The three lowest ¹P° levels of C⁴⁺, with the repulsion screened at κ = 3

Two electrons move in continuous space around a fixed nucleus of charge 6. In atomic units,
H = p₁²/2 + p₂²/2 − 6/r₁ − 6/r₂ + exp(−3r₁₂)/r₁₂.
The ¹P° sector has L = 1, odd parity and symmetry in the positions of 1 and 2. Its continuum starts at E∞ = −18, the 1s energy of C⁵⁺. Enclose its lowest levels E₁ ≤ E₂ ≤ E₃, relative to the binding energies Bₖ = E∞ − Eₖ, taking the bound on E₄ from a homotopy.

Bounds and the final ranges are rounded outwards (lower ends down, upper ends up), but Ritz values along the path to the nearest. Gaps, shortfalls and margins come from the printed numbers, unless stated otherwise.

The start. Dropping exp(−3r₁₂)/r₁₂ leaves the hydrogenic H(0), whose lowest ¹P° levels are at least −22.500 (1s2p), −20.000 (1s3p), −19.125 (1s4p), −18.720 (1s5p), −18.500 (1s6p), −18.368 (1s7p), −18.282 (1s8p), −18.223 (1s9p) and −18.180 (1s10p).

The homotopy. H(t) = H(0) + t × exp(−3r₁₂)/r₁₂ increases with t, so a lower bound on a level holds for all later t. Each step picks a t at which level j is still under the known bound ρ on level j + 1, and bounds level j by Temple's inequality, Eⱼ ≥ ⟨H⟩ − σ²/(ρ − ⟨H⟩), for a function of 161 terms with variance σ². It starts from H(0)'s level 5 less a small allowance, and rounds each bound down:
t | known | ⟨H(t)⟩ | σ² | new
1 | E₅ ≥ −18.501 | −18.7025 | 9.45e-5 | E₄ ≥ −18.703
So the index falls from 5 to 4, and that level's Ritz value at t = 1 is −18.703.

The lowest Ritz values along the path, in the homotopy's space of 161 terms:
t | E₁ | E₂ | E₃ | E₄
0 | −22.500 | −20.000 | −19.125 | −18.720
0.25 | −22.413 | −19.978 | −19.116 | −18.715
0.5 | −22.331 | −19.957 | −19.107 | −18.711
0.75 | −22.254 | −19.936 | −19.099 | −18.707
1 | −22.182 | −19.916 | −19.091 | −18.703

Temple and Lehmann. Take the bound on E₄ as ρ = −18.703. No level lies between E₃ and ρ, so (H − E₃)(H + 18.703) ≥ 0. Any ψ with ⟨H⟩ < −18.703 and variance σ² then gives E₃ ≥ ⟨H⟩ − σ²/(−18.703 − ⟨H⟩). Temple's bound uses the third Rayleigh–Ritz function, and Lehmann's the function that maximizes the right-hand side, among
ψ = [w₂P(Ω) + w₁P(Ω − 2)] exp(−6r₁ − 1.2r₂) + w₂P(Ω − 2) exp(−9r₁ − 9r₂) + (1 ↔ 2),
where wⱼ = xⱼ + iyⱼ, and each P(n) is any polynomial of degree n in r₁, r₂, r₁₂ (absent for n < 0). The table gives the Ritz upper bound, that function's variance, the two lower bounds, and the gap from Lehmann to Ritz.
Ω | terms | Ritz | σ² | Temple | Lehmann | gap/B₃ | seconds
1 | 4 | −1.8 | 118 | – | – | – | 0.04
2 | 12 | −19.03 | 0.0978 | −19.33 | −19.15 | 0.11 | 0.2
3 | 28 | −19.085 | 0.0487 | −19.22 | −19.121 | 0.033 | 0.2
4 | 55 | −19.0904 | 0.0108 | −19.119 | −19.0927 | 0.0021 | 0.4
5 | 96 | −19.09060 | 0.00292 | −19.0982 | −19.09128 | 6.2e-4 | 0.8
6 | 154 | −19.09062 | 5.08e-4 | −19.0920 | −19.09091 | 2.7e-4 | 2
Up to Ω = 1 the Ritz value exceeds −18.703, so no lower bound is given. Interval arithmetic certifies −19.09091 ≤ E₃ ≤ −19.09062, and the upper bound gives the scale B₃ ≈ 1.091.

A certificate of 10 terms:
ψ = (1 − 1.05r₂ + 0.0134r₁₂ − 0.00265r₁₂² + 0.0885r₂³) w₂ exp(−6r₁ − 1.2r₂) + (0.0155 − 0.0301r₂ + 0.023r₁₂) w₁ exp(−6r₁ − 1.2r₂) + (0.903r₁ + 1.43r₁₂) w₂ exp(−9r₁ − 9r₂) + (1 ↔ 2)
has ⟨H⟩ ≈ −18.9861 and σ² ≈ 0.0385. Subtracting 0.0385/0.2831 gives E₃ ≥ −19.123, which is 0.030 B₃ short of the upper bound. Refitting without each term in turn, with unrounded coefficients, multiplies the shortfall by 9.3, 12, 1.0, 1.0, 22, 1.0, 1.1, 1.0, 1.1, 1.3.

Where the slack in E₃ is. By quadrature, each range of the larger distance holds these shares of the Ritz function's probability and variance:
max(r₁, r₂) | probability at Ω = 5 | σ² at Ω = 2 | σ² at Ω = 5
below 0.08 | < 0.1% | 3.3% | 13.2%
0.08 to 0.6 | 2.8% | 69.5% | 68.8%
0.6 to 4 | 42.9% | 21.9% | 15.5%
4 to 10 | 54.3% | 5.3% | 2.4%
above 10 | < 0.1% | < 0.1% | 0.1%

Level 2. The lower bound on E₃, rounded down, now serves as ρ = −19.091, with
ψ = [w₂P(Ω) + w₁P(Ω − 2)] exp(−6r₁ − 2.8r₂) + w₂P(Ω − 2) exp(−9r₁ − 9r₂) + (1 ↔ 2).
Ω | terms | Ritz | σ² | Temple | Lehmann | gap/B₂ | seconds
1 | 4 | −18.9 | 8.44 | – | – | – | 0.03
2 | 12 | −19.83 | 1.37 | −21.7 | −20.21 | 0.20 | 0.1
3 | 28 | −19.908 | 0.244 | −20.21 | −19.939 | 0.016 | 0.2
4 | 55 | −19.9158 | 0.0233 | −19.945 | −19.9186 | 0.0015 | 0.4
5 | 96 | −19.91627 | 0.00179 | −19.9185 | −19.91655 | 1.5e-4 | 0.9
6 | 154 | −19.916296 | 9.79e-5 | −19.91642 | −19.916321 | 1.3e-5 | 3
Up to Ω = 1 the Ritz value exceeds −19.091, so no lower bound is given. At Ω = 2, by the unrounded values, Lehmann gives up about 0.034 in ⟨H⟩ to cut σ² from 1.37 to 0.288. So −19.916321 ≤ E₂ ≤ −19.916296, and the upper bound gives the scale B₂ ≈ 1.916.

A certificate of 9 terms:
ψ = (1 − 0.21r₂ − 0.018r₁ + 0.35r₁₂ + 0.019r₁r₁₂ − 0.28r₁₂² − 0.7r₂³ − 0.23r₂²r₁₂ + 0.22r₂r₁₂²) w₂ exp(−6r₁ − 2.8r₂) + (1 ↔ 2)
has ⟨H⟩ ≈ −19.8853 and σ² ≈ 0.0625. Subtracting 0.0625/0.7943 gives E₂ ≥ −19.964, which is 0.025 B₂ short of the upper bound. Refitted without each term in turn, the shortfall grows by factors of 22, 1.5, 1.0, 4.2, 1.0, 2.7, 7.1, 1.2, 1.4.

Uncertified moments of three trial functions for E₂, where a cusp is the mean logarithmic slope of ψ at contact:
function | Ritz, Ω = 2 | Lehmann, Ω = 2 | Ritz, Ω = 6
⟨r₁⟩ = ⟨r₂⟩ | 1.044 | 0.9939 | 1.213
⟨r₁₂⟩ | 1.853 | 1.754 | 2.190
⟨1/r₁₂⟩ | 0.7680 | 0.8524 | 0.6463
cusp in r₁ (Kato's value: −6) | −6.062 | −6.009 | −6.000

Level 1. The lower bound on E₂, rounded down, now serves as ρ = −19.92, with
ψ = [w₂P(Ω) + w₁P(Ω − 2)] exp(−6r₁ − 4.2r₂) + w₂P(Ω − 2) exp(−9r₁ − 9r₂) + (1 ↔ 2).
Ω | terms | Ritz | σ² | Temple | Lehmann | gap/B₁ | seconds
0 | 1 | −21.05 | 15.2 | −35 | −35 | 3.3 | 0.03
1 | 4 | −22.07 | 2.05 | −23.03 | −22.49 | 0.10 | 0.04
2 | 12 | −22.175 | 0.306 | −22.32 | −22.197 | 0.0053 | 0.1
3 | 28 | −22.1815 | 0.0263 | −22.194 | −22.1837 | 5.3e-4 | 0.3
4 | 55 | −22.181833 | 0.00165 | −22.18257 | −22.18209 | 6.1e-5 | 0.7
5 | 96 | −22.181843 | 1.562e-4 | −22.181913 | −22.181876 | 7.9e-6 | 2
6 | 154 | −22.18184384 | 1.51e-5 | −22.1818506 | −22.1818474 | 8.5e-7 | 3
At Ω = 2, by the unrounded values, Lehmann gives up about 0.013 in ⟨H⟩ to cut σ² from 0.306 to 0.0765. So −22.1818474 ≤ E₁ ≤ −22.18184384, and the upper bound gives the scale B₁ ≈ 4.182.

A certificate of 8 terms:
ψ = (1 + 2.1r₂ + 0.48r₁₂ − 0.37r₁r₂ + 0.39r₁r₁₂ − 0.27r₁₂² + 1.9r₂³) w₂ exp(−6r₁ − 4.2r₂) + (0.11) w₂ exp(−9r₁ − 9r₂) + (1 ↔ 2)
has ⟨H⟩ ≈ −22.1800 and σ² ≈ 0.0546. Subtracting 0.0546/2.26 gives E₁ ≥ −22.205, which is 0.0055 B₁ short of the upper bound. Refitted without each term in turn, the shortfall grows by factors of 26, 13, 3.6, 1.3, 1.4, 2.2, 9.0, 1.2.

What mattered for E₁. With the space at Ω = 5 restricted in one way at a time, the unrounded bounds lie this far from the unrounded Ritz value at Ω = 6, in units of B₁:
restriction | terms | Ritz above | Lehmann below
full space | 96 | 1.1e-7 | 7.5e-6
without exp(−9r₁ − 9r₂) | 76 | 5.8e-7 | 3.3e-5
no r₁₂ in P | 41 | 9.5e-4 | 0.019
even powers of r₁₂ in P | 60 | 2.2e-4 | 0.015
P linear in r₁₂ | 68 | 7.2e-5 | 0.0049
P quadratic in r₁₂ | 84 | 4.9e-6 | 4.9e-4
only the factor w₂ | 76 | 1.7e-7 | 8.0e-6

What the starting level buys:
start at t = 0 | steps in t | E₄ ≥ | margin over E₃'s upper bound, in B₃
E₄ ≥ −18.72 | none | −18.72 | 0.34
E₅ ≥ −18.501 | 1 | −18.703 | 0.36
E₆ ≥ −18.368 | 1, 1 | −18.703 | 0.36
E₇ ≥ −18.282 | 1, 1, 1 | −18.703 | 0.36
E₈ ≥ −18.223 | 1, 1, 1, 1 | −18.703 | 0.36
E₉ ≥ −18.18 | 1, 1, 1, 1, 1 | −18.703 | 0.36

What follows. One unit of energy is about 27.211 eV, and the approximate values come from the lower ends. The last 2 columns show how far each lower bound falls short of the best upper one, divided by that level's scale.
k | Bₖ | ≈ Bₖ in eV | H(0) | Lehmann
1 | 4.18184384 to 4.18184740 | 114 | 0.076 | 8.5e-7
2 | 1.916296 to 1.916321 | 52.1 | 0.044 | 1.3e-5
3 | 1.09062 to 1.09091 | 29.7 | 0.032 | 2.7e-4
The fourth ¹P° level is bound by at most 0.71.